The best shape of cluster for the spinless t–V model on the strained honeycomb lattice at n = 1/2

Spinless fermions move on an infinite two-dimensional lattice with sites A and B in each cell. Each cell's bonds, with the far end's cell offset in brackets, are of two types:
  α (zigzag chains): B–A(1,0), B–A(0,1), with t = 1
  β (between chains): A–B, with t = 1.4
Each site has three bonds.

  H = Σ_bonds [−t T_ij + V q_i q_j],

with T_ij = c†_i c_j + h.c. and q_i = n_i − ½. Here V = −1. There are n = 1/2 fermions per site, or 1 per cell, and e is the ground-state energy per site.

Which of these clusters of five sites gives the highest lower bound on e? Sites are named by position, so B10 is site B of cell (1,0).
  (a) A01 B01 B10 A11 A20
  (b) B00 A01 B01 A02 A11
  (c) A01 B01 A02 B10 A11
  (d) B00 A01 B01 A10 A11
  (e) A00 B00 A01 B01 A11
  (f) A00 B00 A01 B01 A10
  (g) A01 B01 A10 B10 A11

Bounds are rounded outwards (lower ones down, upper ones up). Gaps come from the printed numbers.

Averaging a ground state over the lattice's symmetries keeps its energy and gives equivalent terms equal means. All sites are equivalent. So if a cluster operator h has the same total coefficient, for each type of term, as one cell of H, then 2e = ⟨h⟩, which is at least the lowest level λ of h over all sectors of particle number. Particle–hole symmetry makes a chemical potential unnecessary. A cluster's means refer to the lowest state of h, or to a mixture if there are several. A cell has two α bonds and one β bond, so with the sites numbered as listed, equal weights are:
cluster | bonds | shape | weight of a bond (α, β) | of a site
(a) | α 24 34 35, β 12 | path | 2/3, 1 | 2/5
(b) | α 12 34 35, β 23 | tree | 2/3, 1 | 2/5
(c) | α 23 25 45, β 12 | tree | 2/3, 1 | 2/5
(d) | α 12 14 35, β 23 | path | 2/3, 1 | 2/5
(e) | α 23 45, β 12 34 | path | 1, 1/2 | 2/5
(f) | α 23 25, β 12 34 | tree | 1, 1/2 | 2/5
(g) | α 25 45, β 12 34 | path | 1, 1/2 | 2/5

Upper bounds come from trial states. Uncorrelated sites, filled at random, have energy 0. A Hartree–Fock state with about equal densities on all sites gives e ≤ −0.8025. Separate strips holding 11/12 of the bonds, in matrix-product states of bond dimension 50, give e ≤ −0.7782. A gap is the distance from a lower bound to −0.8025, relative to the energy 0.8025 gained over the uncorrelated sites.

N lists the particle numbers in one optimal mixture, with uncertified probabilities.
cluster | equal weights | optimized weights | gap | N | seconds
(a) | −1.0469 | −1.0126 | 26% | 2 (0.50), 3 (0.50) | <0.1
(b) | −0.9330 | −0.8902 | 11% | 1 (0.15), 2 (0.35), 3 (0.35), 4 (0.15) | <0.1
(c) | −0.9789 | −0.8941 | 11% | 1 (0.21), 2 (0.29), 3 (0.29), 4 (0.21) | <0.1
(d) | −1.0072 | −0.9906 | 23% | 2 (0.50), 3 (0.50) | <0.1
(e) | −1.0004 | −0.9862 | 23% | 2 (0.50), 3 (0.50) | <0.1
(f) | −0.9412 | −0.8893 | 11% | 1 (0.10), 2 (0.40), 3 (0.40), 4 (0.10) | <0.1
(g) | −0.9907 | −0.9907 | 23% | 2 (0.50), 3 (0.50) | <0.1

Cluster (f) is best after optimization, while with equal weights (b) is best. Reweighting helps (c) most, by 0.0848.

The weights of (a) round to
  h = −1.36 T_24 − 0.45 T_34 − 0.19 T_35 − 1.4 T_12 − 1.25 q_2 q_4 − 0.61 q_3 q_4 − 0.14 q_3 q_5 − q_1 q_2.
With 0, 1, 2, … fermions the lowest levels are about −0.75, −1.84, −2.025, −2.025, −1.84, −0.75. The proved minimum gives e ≥ −2.0252/2 = −1.0126.

For (f), h is the sum over rows of the coefficient times the average of the operators.
operators | equal share | mean at equal shares (uncertified) | optimized coefficient, rounded
T_ij on α bonds, total −2:
  T_23 | 1/2 | 0.48 | −1.01
  T_25 | 1/2 | 0.65 | −0.99
T_ij on β bonds, total −1.4:
  T_12 | 1/2 | 0.56 | −1.17
  T_34 | 1/2 | 0.86 | −0.23
q_i q_j on α bonds, total −2:
  q_2 q_3 | 1/2 | −0.04 | −1
  q_2 q_5 | 1/2 | −0.09 | −1
q_i q_j on β bonds, total −1:
  q_1 q_2 | 1/2 | −0.06 | −0.52
  q_3 q_4 | 1/2 | −0.18 | −0.48
The levels are about −0.75, −1.781, −1.778, −1.778, −1.781, −0.75. The proved minimum gives e ≥ −1.7808/2 = −0.8904. A separate certificate, not shown, has less rounded coefficients, and its own minimum over all particle numbers gives −0.8893. Equal weights let ⟨T_34⟩ exceed ⟨T_12⟩ by 0.30, and the optimum brings both to about 0.68.

The gap 0.0868 of (f) splits among the terms of H by the difference of their uncertified means:
term | coefficient per site | mean in the bound | in the best trial state | part of the gap
T_ij on α bonds | −1 | 0.49701 | 0.44675 | 0.0503
T_ij on β bonds | −0.7 | 0.68343 | 0.65656 | 0.0188
q_i q_j on α bonds | −1 | −0.03453 | −0.04990 | 0.0154
q_i q_j on β bonds | −0.5 | −0.10326 | −0.10777 | 0.0023

Two shapes can share H, each adding its own λ. Pairing (f) with (a), (b), (c), (d), (e) or (g) gains nothing at this precision.

Result: −0.8893 ≤ e ≤ −0.8025, a gap of 11%. The lower bound comes from the separate certificate for cluster (f).

With V set to zero, the optimized bounds become (a) −1.1713, (b) −0.9950, (c) −0.9950, (d) −1.1390, (e) −1.1593, (f) −0.9950 and (g) −1.1390, so now (b), (c) and (f) tie for best.